Certifying the spin gap of a bow tie in the Hubbard model

The five sites have one orbital each, and the six bonds are 1–2–3, 4–5, 1–3, 1–4 and 1–5. The Hamiltonian is H = −t Σ hᵢⱼ + U Σ nᵢ↑nᵢ↓, where hᵢⱼ = Σσ (c†ᵢσ cⱼσ + h.c.) hops along a bond. Here t = −1 and U = 3, so energies are in units of |t|.

For seven electrons in this finite lattice model, E(S) is the lowest energy with total spin S. Which spin lies lowest, and by how much?

Bounds are rounded outwards (lower ones down, upper ones up). Gaps and percentages come from the rounded numbers.

The one-electron levels are −1.562, −1 (twice), 1 and 2.562, so seven free electrons leave an open shell, with one in the orbital at 1. That level is spanned by |2⟩ + |3⟩ − |4⟩ − |5⟩.

S | multiplets | free electrons | E(S) ≤ (numerical eigenvector)
1/2 | 40 | −6.12 | 0.769
3/2 | 10 | −2.56 | 3.439

The trial states suggest Δ = E(3/2) − E(1/2) ≈ 2.670, but a positive lower bound on Δ needs a lower bound on E(3/2) above 0.769. We minimize ⟨H⟩ over moments for which ⟨A†B⟩ is a positive semidefinite matrix, and verify the dual solution in interval arithmetic. The sector enters as ⟨A†Z⟩ = 0 for Z = Σnᵢ − 7 and the total Sᶻ − S and S⁺, which annihilate a multiplet's top state. Operators that lead to an impossible sector are set to annihilate the state. Moments are averaged over the eight permutations of the sites that preserve H. Rung 0 draws A and B from 1, cᵢσ, nᵢ, nᵢ↑nᵢ↓, cᵢ↑cᵢ↓ and the spins Sᵢ, and each later rung adds a family, all together with adjoints, spin-rotated images and i ↔ j.

rung | added | moments | seconds | E(1/2) ≥ | E(3/2) ≥ | Δ ≥ | Δ ≤
0 | – | 39 and 39 | 0.08 | −0.124 | 3.438 | 2.669 | 3.563
1 | nᵢ↓cᵢ↑ on the 5 sites | 53 and 53 | 0.08 | 0.654 | 3.438 | 2.669 | 2.785
2 | Sᶻᵢcⱼ↑ + S⁻ᵢcⱼ↓ on the 6 bonds | 100 and 100 | 0.1 | 0.749 | 3.438 | 2.669 | 2.690

Rung 0 is the first to prove Δ > 0, and the last bracket is 0.79% as wide as the expected gap. So the ground state is a doublet, and these bounds put every other spin at least 2.669 higher. Here the sectors are small enough for verified Cholesky factorizations of H − E. With the numerical eigenvectors they give 0.7686 ≤ E(1/2) ≤ 0.7687 and 3.4384 ≤ E(3/2) ≤ 3.4385, so 2.6697 ≤ Δ ≤ 2.6699. The differences of each rung's two lower bounds, 2.784 and 2.689 from rung 1 on, are only estimates. At rung 2, a rotation-invariant mixture with only ⟨S²⟩ ≥ 15/4 has 51 moments and gives E(3/2) ≥ 1.744, a loss of 1.694. Keeping Sᶻ = 3/2 but dropping the condition on S⁺ gives 3.438, with no loss at these digits.

Some uncertified moments at rung 2, beside the symmetry-averaged trial states', are:

moment | S = 1/2, optimum | S = 1/2, trial | S = 3/2, optimum | S = 3/2, trial
⟨Sᶻ₁⟩ | −0.024 | −0.031 | 0.189 | 0.189
⟨Sᶻ₂⟩ | 0.131 | 0.133 | 0.328 | 0.328
⟨h₁₂⟩ | −0.916 | −0.917 | −0.485 | −0.485
⟨h₂₃⟩ | −1.101 | −1.105 | −0.311 | −0.311
electrons per orbital at −1.562 | 1.975 | 1.973 | 2.000 | 2.000
electrons per orbital at −1.000 | 1.975 | 1.978 | 1.500 | 1.500
electrons per orbital at 1.000 | 1.015 | 1.015 | 1.000 | 1.000
electrons per orbital at 2.562 | 0.059 | 0.056 | 1.000 | 1.000

For other values of U the first rungs give these lower bounds on Δ.

U | E(1/2) ≤ | E(3/2) ≤ | difference | rung 1 | rung 2
−8 | −27.535 | −18.561 | 8.974 | 8.973 | 8.973
−2 | −11.071 | −6.561 | 4.510 | 4.509 | 4.509
1 | −3.764 | −0.561 | 3.203 | 3.202 | 3.202
2 | −1.470 | 1.439 | 2.909 | 2.908 | 2.908
4 | 2.964 | 5.439 | 2.475 | 2.474 | 2.474
8 | 11.463 | 13.439 | 1.976 | 1.975 | 1.975
16 | 27.881 | 29.439 | 1.558 | 1.557 | 1.557